Effective mass along ∇x from the ground state's density, in a square lattice with plane group p4mm

In the infinite continuum, H = −∇² + (∇²√ρ)/√ρ has ground state √ρ, where

ρ = 1 − 0.1 C₁ + 0.4 C₂ − 0.2 C₃
C₁ = cos x + cos y
C₂ = cos x cos y
C₃ = cos 2x cos 2y

For small k along ∇x the lowest band is φ|k|². Bound φ = m/m*, which is also a mean-field condensate's superfluid fraction at this density.

Bounds are rounded outwards (lower ones down, upper ones up). Percentages come from the printed numbers.

For periodic u, the state √ρ exp(iκ(x + u)) has energy κ²J, where J = ⟨ρ|∇(x + u)|²⟩ is a mean over the cell. The best u is exact to order κ², so φ = min J. Subdividing the cell proves 0.39 ≤ ρ ≤ 1.46, so φ ≥ 0.39. By Cauchy–Schwarz, any conserved current also gives a lower bound. A uniform one gives φ ≥ 1/⟨1/ρ⟩ ≥ 0.93, and straight streamlines (Leggett) the mean of each line's harmonic mean, φ ≥ 0.93. At fixed x, ρ averages to 1 − 0.1 cos x, so the best u(x) gives the harmonic mean of that, φ ≤ 0.995.

Any u has a residual r = ∇·ρ∇(x + u), and correcting it would lower J by exactly ⟨r (−∇·ρ∇)⁻¹ r⟩. Replacing ρ there by its extremes puts the minimum between J − R/0.39 and J − R/1.46, where R = ⟨r (−∇²)⁻¹ r⟩. These 13 waves are needed, with −∇²f = tf:

wave | t | mean square
f₁ = sin x | 1 | 1/2
f₂ = sin x cos y | 2 | 1/4
f₃ = sin 2x cos 2y | 8 | 1/4
f₄ = sin 2x | 4 | 1/2
f₅ = sin 2x cos y | 5 | 1/4
f₆ = sin x cos 2y | 5 | 1/4
f₇ = sin 3x cos y | 10 | 1/4
f₈ = sin x cos 3y | 10 | 1/4
f₉ = sin 3x cos 2y | 13 | 1/4
f₁₀ = sin 2x cos 3y | 13 | 1/4
f₁₁ = sin 4x | 16 | 1/2
f₁₂ = sin 3x cos 3y | 18 | 1/4
f₁₃ = sin 4x cos 4y | 32 | 1/4

∇x·∇C₁ = −f₁, ∇x·∇C₂ = −f₂ and ∇x·∇C₃ = −2 f₃. So u = 0 has r = 0.1 f₁ − 0.4 f₂ + 0.4 f₃ and R = 0.1²×(1/2)/1 + 0.4²×(1/4)/2 + 0.4²×(1/4)/8 ≈ 0.03000, giving 0.923 ≤ φ ≤ 0.980, which gains nothing from below. Next vary u in f₁, f₂ and f₃.

−∇·(C₁∇f₁) = f₂ + f₄
−∇·(C₂∇f₁) = f₅
−∇·(C₃∇f₁) = (1/2) f₆ + (3/2) f₉
−∇·(C₁∇f₂) = (1/2) f₁ + (3/2) f₅ + (3/2) f₆
−∇·(C₂∇f₂) = f₃ + (1/2) f₄
−∇·(C₃∇f₂) = (1/2) f₂ + (1/2) f₇ − (1/2) f₈ + (3/2) f₁₂
−∇·(C₁∇f₃) = 3 f₅ + 3 f₆ + 5 f₉ + 5 f₁₀
−∇·(C₂∇f₃) = f₂ + 2 f₇ + 2 f₈ + 3 f₁₂
−∇·(C₃∇f₃) = 2 f₁₁ + 4 f₁₃

With coefficients c₁, c₂ and c₃, J = 1 − 0.1 c₁ + 0.2 c₂ − 0.2 c₃ + 0.5 c₁² − 0.05 c₁c₂ + 0.475 c₂² + 0.2 c₂c₃ + 2 c₃². Near its minimum, u = 0.09 f₁ − 0.22 f₂ + 0.06 f₃ has J ≈ 0.96759 and
r = −0.001 f₁ + 0.003 f₂ + 0.008 f₃ + 0.053 f₄ − 0.051 f₅ − 0.006 f₆ − 0.07 f₇ − 0.026 f₈ + 0.057 f₉ + 0.03 f₁₀ + 0.024 f₁₁ − 0.138 f₁₂ + 0.048 f₁₃.
Then R ≈ 0.001006 (its largest parts being 35% from f₄, 26% from f₁₂ and 13% from f₅), so 0.9650 ≤ φ ≤ 0.9670. The best u has the symmetry of ∇x·∇ρ, and all such waves up to a cutoff give:

symmetrized waves in u | J ≤ | φ ≥ | φ ≤ | width/(1 − φ) | time
6 with t ≤ 8 | 0.9672 | 0.9655 | 0.9667 | 3.6% | 1 ms
14 with t ≤ 17 | 0.96677 | 0.96600 | 0.96657 | 1.7% | 0.9 ms
32 with t ≤ 40 | 0.9664099 | 0.9663986 | 0.9664069 | 0.025% | 1 ms
71 with t ≤ 89 | 0.96640460 | 0.96640447 | 0.96640456 | 0.00027% | 2 ms

So 1.03476332 ≤ m*/m ≤ 1.03476343. Second order in ρ − 1 gives 1 − 0.03000, which is provably too high, by about 11% of 1 − φ.

Changing the modulation gives:

ρ | second order | certified φ
1 − 0.05 C₁ + 0.2 C₂ − 0.1 C₃ | 0.9925 | [0.9921, 0.9922]
1 + 0.05 C₁ − 0.2 C₂ + 0.1 C₃ | 0.9925 | [0.9926, 0.9927]
1 + 0.4 C₂ − 0.2 C₃ | 0.9750 | [0.9706, 0.9707]
1 − 0.1 C₁ − 0.2 C₃ | 0.9900 | [0.9898, 0.9899]
1 − 0.1 C₁ + 0.4 C₂ | 0.9750 | [0.9752, 0.9753]